The one-dimensional soft-Coulomb model of [Li–H–H]²⁺

Three electrons on a continuous line repel by w(r) = 1/√(r² + 0.25), in atomic units. Fixed nuclei of charges 3, 1 and 1 at x = −1.5, 0 and 1.5 attract each with v(x) = −3/√((x + 1.5)² + 0.25) − 1/√(x² + 0.25) − 1/√((x − 1.5)² + 0.25). E is the lowest doublet, and E′ the lowest quartet. Nuclear repulsion is not included.

Bounds, including those on v and orbital energies, are rounded outwards (lower ones down, upper ones up). Gaps come from the printed numbers.

Cutting the line at ±8 with Neumann conditions can only lower E, and v ≥ −0.691 outside. With one, two or three electrons out there, their repulsion dropped and the rest bounded as below, the energy is at least −9.330 − 0.691 = −10.021, −5.344 − 2 × 0.691 = −6.726 or −3 × 0.691 = −2.073. So a lower bound for |x| < 8 holds on the whole line, up to −10.021.

At the nuclei, v(−1.5) = −6 − 1/√2.5 − 1/√9.25 = −6.961, v(0) = −3/√2.5 − 2 − 1/√2.5 = −4.530 and v(1.5) = −3/√9.25 − 1/√2.5 − 2 = −3.619. Inside the cuts, orbitals 1 to 4 have energies of at least −5.344, −3.699, −2.811, −2.107. Dropping w gives E ≥ −2 × 5.344 − 3.699 = −14.387.

A preliminary trial state gives E ≤ −11.68. Bazley's inequality w ≥ P[P(w + c)⁻¹P]⁻¹P − c holds for any projection P and shift c > 0. If P keeps the orbital products with energy under the cutoff −11.68 + 3c, all others stay at or above −11.68, and a finite matrix gives the bound. Projected singly, the pairs in the orbitals (1,1,2), even or odd under exchange, would trade means for harmonic means:
pair | number | ⟨w⟩ | 1/⟨1/(w + 0.3)⟩ − 0.3
(1,1) even | 1 | 1.419 | 1.283
(1,2) odd | 1.5 | 0.855 − 0.144 ≈ 0.711 | 0.635
(1,2) even | 0.5 | 0.855 + 0.144 ≈ 0.999 | 0.805
First order is about −14.387 + 1.419 + 1.5 × 0.711 + 0.5 × 0.999 ≈ −11.402. The cutoff −10.78 keeps 15 doublets and gives −11.769. The best trial state's main configurations in the first eight orbitals have these uncertified weights.
orbitals | energy | in that matrix's lowest state | in the best trial state
(1,1,2) | −2 × 5.344 − 3.699 = −14.387 | 0.7738 | 0.7573
(1,1,3) | −2 × 5.344 − 2.811 = −13.499 | 0.1997 | 0.2070
(1,1,4) | −2 × 5.344 − 2.107 = −12.795 | 0.0172 | 0.0196
(1,2,4) | −5.344 − 3.699 − 2.107 = −11.150 | 0.0042 | 0.0057
(1,2,3) | −5.344 − 3.699 − 2.811 = −11.854 | 0.0040 | 0.0046
(2,2,3) | −2 × 3.699 − 2.811 = −10.209 | left out | 0.0014
(1,3,4) | −5.344 − 2.811 − 2.107 = −10.262 | left out | 0.0007
all others | – | 0.0011 | 0.0037

Rayleigh–Ritz with walls at ±8 gives upper bounds, and gaps are relative to w's effect, 2.70.
c | cutoff | Neumann states | lower | upper | gap | time
0.3 | −10.78 | 15 | −11.769 | −11.670 | 3.7% | 50 ms
1 | −8.68 | 51 | −11.719 | −11.684 | 1.3% | 60 ms
2 | −5.68 | 222 | −11.701 | −11.690 | 0.41% | 0.12 s
3 | −2.68 | 635 | −11.6962 | −11.6918 | 0.16% | 0.42 s
So −11.6962 ≤ E ≤ −11.6918. Removing electrons in turn (the least spin is lowest, by Lieb–Mattis) leaves [Li–H–H]³⁺ in [−9.32925, −9.32921], costing 2.36255 to 2.36699, then [Li–H–H]⁴⁺ in [−5.34366, −5.34365], costing 3.98555 to 3.98560.

The same method encloses the other state.
state | bound without w (inside the cuts) | main orbitals and weight | lower | upper | minus E
lowest quartet | −11.854 | (1,2,3), 92% | −10.06931 | −10.06879 | [1.62249, 1.62741]

Moving the three nuclei gives:
spacings | nuclear repulsion | that plus E | E′ − E
0.5, 0.5 | 4w(0.5) + 3w(1) = 8.3401 | [−6.2559, −6.2487] | [2.9429, 2.9547]
1, 1 | 4w(1) + 3w(2) = 5.0329 | [−7.8601, −7.8551] | [2.0716, 2.0799]
1.5, 1.5 | 4w(1.5) + 3w(3) = 3.51622 | [−8.1800, −8.1755] | [1.62249, 1.62741]
2, 2 | 4w(2) + 3w(4) = 2.6845 | [−8.229, −8.218] | [1.4542, 1.4676]
3, 3 | 4w(3) + 3w(6) = 1.8135 | [−8.217, −8.205] | [1.4527, 1.4662]
So along this path the total has a local minimum between (1.5, 1.5) and (3, 3).